The scattering parameter of the finite-range potential r²(1 − r⁴) in two dimensions, |m| = 1, bounded by its Born series

In the continuum in two dimensions, H = −∇² + g v(r) (ħ = 1, mass ½), with v(r) = r²(1 − r⁴) for r < 1 and v = 0 beyond. At zero energy and |m| = 1 the radial function R approaches r − a/r. How tightly do N Born terms confine a at g = 500 and g = −16, and what changes with |m| = 2?

Bounds are rounded outwards (lower ones down, upper ones up), as is the limit on the eigenvalues x, but coefficients in formulas go to the nearest. Percentages, except shares of μ, come from the printed numbers.

Expand R/r = Σ(−g)ⁿfₙ from the free solution f₀ = 1. Later orders are bounded and solve −fₙ₊₁″ − 3fₙ₊₁′/r = v fₙ with fₙ₊₁′(1) = −2fₙ₊₁(1). Then a = m₀g − m₁g² + m₂g³ − …, with mₙ = fₙ₊₁(1).

v f₀ = r² − r⁶
f₁ = 1/16 − r⁴/24 + r⁸/80
m₀ = 1/30 ≈ 0.03333333
v f₁ = r²/16 − 5r⁶/48 + 13r¹⁰/240 − r¹⁴/80
f₂ = 73/23040 − r⁴/384 + r⁸/768 − 13r¹²/40320 + r¹⁶/23040
m₁ = 1/630 ≈ 0.001587302
v f₂ = 73r²/23040 − 133r⁶/23040 + r¹⁰/256 − 131r¹⁴/80640 + 59r¹⁸/161280 − r²²/23040
f₃ = 6019/38707200 − 73r⁴/552960 + 133r⁸/1843200 − r¹²/43008 + 131r¹⁶/23224320 − 59r²⁰/70963200 + r²⁴/14376960
m₂ = 179/2316600 ≈ 0.00007726841
m₃ = 5197/1378377000, m₄ ≈ 1.840326×10⁻⁷, m₅ ≈ 8.982987×10⁻⁹, m₆ ≈ 4.384791×10⁻¹⁰

These are moments of a positive measure μ on the eigenvalues x of the Birman–Schwinger kernel K = √v (−∇²)⁻¹ √v, and a = ∫ g dμ/(1 + gx). Here Tr K = 1/16 = 0.0625 and Tr K² = 7/2880 ≈ 0.0024306, which exceeds each x², so 0 < x < 1/20. For g > −20, Jensen's inequality for dμ shows that (g/30)/(1 + g/21) is below a for repulsion and above it for attraction. For x dμ it gives a ≤ g/30 − (g²/630)/(1 + 1253g/25740). For (1 − 20x)dμ, whose mean is (m₁ − 20m₂)/(m₀ − 20m₁) = 34/1287, it gives a ≥ (143g/42490)/(1 + 34g/1287) + (382g/12747)/(1 + g/20). With m₀m₂ − m₁² = 191/3405402000, m₀m₃ − m₁m₂ = 47/15506741250 and m₁m₃ − m₂² ≈ 1.4317×10⁻¹¹, the two-point Gauss rule sharpens the first formula to (g/30 + 2189g²/10228050)/(1 + 2632g/48705 + 0.000255263g²). Decimals are shown rounded, while these formulas, the Born sums and the bounds use unrounded ones. The tables use such rules for N moments, fixing nodes at the ends of the range as needed (Radau, Lobatto), and gaps are relative to a as found by direct integration.

At g = 500 the series diverges, its radius being below m₀/m₁ ≈ 21.00:
N | Born sum | lower | upper | gap
1 | 16.67 | 0.641 | 16.7 | 2070%
2 | −380.2 | 0.671 | 1.405 | 94%
3 | 9278 | 0.694 | 1.007 | 40%
4 | −226400 | 0.764 | 0.970 | 27%
5 | 5525000 | 0.765 | 0.7864 | 2.8%
6 | −1.348×10⁸ | 0.77625 | 0.7857 | 1.2%
7 | 3.291×10⁹ | 0.77630 | 0.77741 | 0.14%
Direct integration (uncertified) gives 0.77710, so the upper bound has 94% of the slack at N = 4. The hard sphere's a ≤ 1 beats the upper bound up to N = 3.

At g = −16 the sector has no bound state, since 16 < 20:
N | Born sum | lower | upper | gap
1 | −0.5333 | −2.67 | −0.53 | 90%
2 | −0.9397 | −2.57 | −2.24 | 14%
3 | −1.256 | −2.50 | −2.370 | 5.5%
4 | −1.503 | −2.417 | −2.38421 | 1.4%
5 | −1.696 | −2.38508 | −2.3843923 | 0.029%
6 | −1.847 | −2.384419 | −2.384397725 | 0.00089%
Direct integration (uncertified) gives −2.384397768, so the four-term sum misses by 37% and the Gauss rule by 0.0079%.

With |m| = 2, R approaches r² − a/r², R/r² = Σ(−g)ⁿfₙ, f₀ = 1 and −fₙ₊₁″ − 5fₙ₊₁′/r = v fₙ with fₙ₊₁′(1) = −4fₙ₊₁(1):
v f₀ = r² − r⁶
f₁ = 1/32 − r⁴/32 + r⁸/96
m₀ = 1/96 ≈ 0.01041667
v f₁ = r²/32 − r⁶/16 + r¹⁰/24 − r¹⁴/96
f₂ = 13/18432 − r⁴/1024 + r⁸/1536 − r¹²/4608 + r¹⁶/30720
m₁ = 1/5120 = 0.0001953125
v f₂ = 13r²/18432 − 31r⁶/18432 + 5r¹⁰/3072 − r¹⁴/1152 + 23r¹⁸/92160 − r²²/30720
f₃ = 3/204800 − 13r⁴/589824 + 31r⁸/1769472 − 5r¹²/589824 + r¹⁶/368640 − 23r²⁰/44236800 + r²⁴/20643840
m₂ = 241/61931520 ≈ 3.891395×10⁻⁶
m₃ = 233/2972712960
Now Tr K = 1/32 = 0.03125 and Tr K² = 1/2304 ≈ 0.00043403, so 0 < x < 1/47. For g > −47, (7581g/3237200)/(1 + 769g/76608) + 0.00807483g/(1 + g/47) ≤ a ≤ g/96 − (g²/5120)/(1 + 241g/12096). At g = 500 that is 0.541 ≤ a ≤ 0.755, around the integrated 0.605, a gap of 35% instead of 40%. The Gauss rule (g/96 + 83g²/1635840)/(1 + 161g/6816 + 635g²/9160704) gives a ≥ 0.593. Numerically, the largest x is 1/49.51 instead of 1/20.49, and its share of μ 91% instead of 97%.